Certified bond orders and charges of a 10-site piece of the triangular lattice in the Hubbard model

The sites, with one orbital each, lie on a triangular grid:

 1   2   3   4
   5   6   7
     8   9
      10

The 18 nearest-neighbour bonds are 1–2–3–4, 5–6–7, 8–9–10, 1–5, 2–5, 2–6, 3–6, 3–7, 4–7, 5–8, 6–8, 6–9, 7–9 and 8–10. The Hamiltonian is H = −t Σ hᵢⱼ + U Σ nᵢ↑nᵢ↓, where hᵢⱼ = Σσ (c†ᵢσ cⱼσ + h.c.) hops along a bond. Here t = −1 and U = 4, so energies are in units of |t|.

Consider the lowest state of this finite lattice model with 10 electrons and total spin S = Sᶻ = 0, or the equal mixture if there are several. We bound its expectation values of 11 local operators X, such as h₂₅, n₆, n₁↑n₁↓ and S₁·S₂. A bond's order is ⟨hᵢⱼ⟩/2.

Bounds are rounded outwards (lower ones down, upper ones up, after a tiny safety margin that can shift even round values). Ratios and percentages come from the printed numbers.

The one-electron levels are −2 (twice), −1.532 (twice), −0.347 (twice), 0, 1.879 (twice) and 4, so 10 free electrons leave an open shell, with two in the two orbitals at −0.347. A Lanczos vector of spin 0 over 63,504 determinants shows that the lowest singlet has ⟨H⟩ ≤ −7.3182, against −5.9655 for the best determinant found, a correlation energy of 1.3527. So that singlet's ⟨X⟩ lies between the least and greatest values over all moments that obey its ceiling on ⟨H⟩, make ⟨A†B⟩ a positive semidefinite matrix, and have ⟨A†Z⟩ = 0 for Z = Σnᵢ − 10 and the total Sᶻ and S⁺. They are also invariant under spin rotations and the six permutations of the sites that preserve H. A and B run over 1, cᵢσ, nᵢ, nᵢ↑nᵢ↓, cᵢ↑cᵢ↓ and the spins Sᵢ and the families below, together with adjoints, spin-rotated images and i ↔ j.

level | added | moments | ⟨H⟩ ≥ | room under the ceiling | room/correlation energy | seconds for all X
1 | nᵢ↓cᵢ↑ on the 10 sites | 98 | −9.3152 | 1.9970 | 148% | 1.1
2 | Sᶻᵢcⱼ↑ + S⁻ᵢcⱼ↓ on the 18 bonds; Sᶻᵢcₖ↑ + S⁻ᵢcₖ↓ on the 18 pairs i, k two bonds apart | 625 | −7.8954 | 0.5772 | 43% | 16
3 | c†c and cc on all 45 pairs (the D, Q and G conditions); nᵢcⱼ↑ on the 18 bonds; c†ⱼ↓cᵢ↑cᵢ↓ on the 18 bonds | 1882 | −7.7577 | 0.4395 | 32% | 230
4 | stationarity conditions, ⟨[H, A†B]⟩ = 0, true of any eigenstate, for A and B of the form cᵢ↑ or nᵢ↓cᵢ↑ | 1882 | −7.7475 | 0.4293 | 32% | 220

Each end of each interval on ⟨X⟩ has its own verified certificate.

X | level 1 | level 2 | level 3 | level 4 | symmetry-averaged trial state
h₁₂ | [−1.30, −0.17] | [−1.12, −0.47] | [−1.064, −0.523] | [−0.976, −0.600] | −0.812
h₂₃ | [−1.60, 0.28] | [−1.32, −0.32] | [−1.253, −0.419] | [−1.134, −0.502] | −0.871
h₂₅ | [−1.53, 0.36] | [−1.11, −0.01] | [−0.994, −0.051] | [−0.899, −0.151] | −0.485
h₂₆ | [−0.82, −0.01] | [−0.79, −0.27] | [−0.765, −0.314] | [−0.717, −0.378] | −0.566
h₂₅ − h₂₃ | [−1.41, 1.60] | [−0.56, 1.08] | [−0.366, 0.991] | [−0.226, 0.811] | 0.386
n₁ | [0.61, 1.33] | [0.77, 1.18] | [0.813, 1.152] | [0.894, 1.061] | 0.979
n₆ | [0.31, 1.78] | [0.59, 1.48] | [0.658, 1.419] | [0.822, 1.259] | 1.021
n₁↑n₁↓ | [−0.01, 0.36] | [0.00, 0.23] | [0.011, 0.202] | [0.039, 0.147] | 0.084
n₆↑n₆↓ | [−0.01, 0.79] | [0.00, 0.52] | [0.003, 0.464] | [0.040, 0.355] | 0.165
S₁·S₂ | [−0.72, 0.72] | [−0.42, 0.02] | [−0.403, −0.032] | [−0.377, −0.042] | −0.250
S₂·S₅ | [−0.71, 0.71] | [−0.33, 0.17] | [−0.272, 0.148] | [−0.251, 0.139] | −0.006

No level proves that ⟨h₂₅⟩ > ⟨h₂₃⟩, as in the trial state. Subtracting level 4's intervals of h₂₅ and h₂₃ would give [−0.397, 0.983], 1.33 times as wide as bounding the difference itself. Stationarity narrows the intervals by 7% for S₂·S₅ up to 51% for n₁.

A worse trial state raises the ceiling. At level 3 the interval for h₂₃ then grows like this:

ceiling raised by | room | interval | width/√room
0 | 0.4395 | [−1.253, −0.419] | 1.3
0.4 | 0.8395 | [−1.404, −0.246] | 1.3
1 | 1.4395 | [−1.563, −0.032] | 1.3
7 | 7.4395 | [−2.000, 1.240] | 1.2

From the first row to the third, the width goes as the room to the power 0.51, near the ½ expected if the least energy at fixed ⟨X⟩ is quadratic in ⟨X⟩.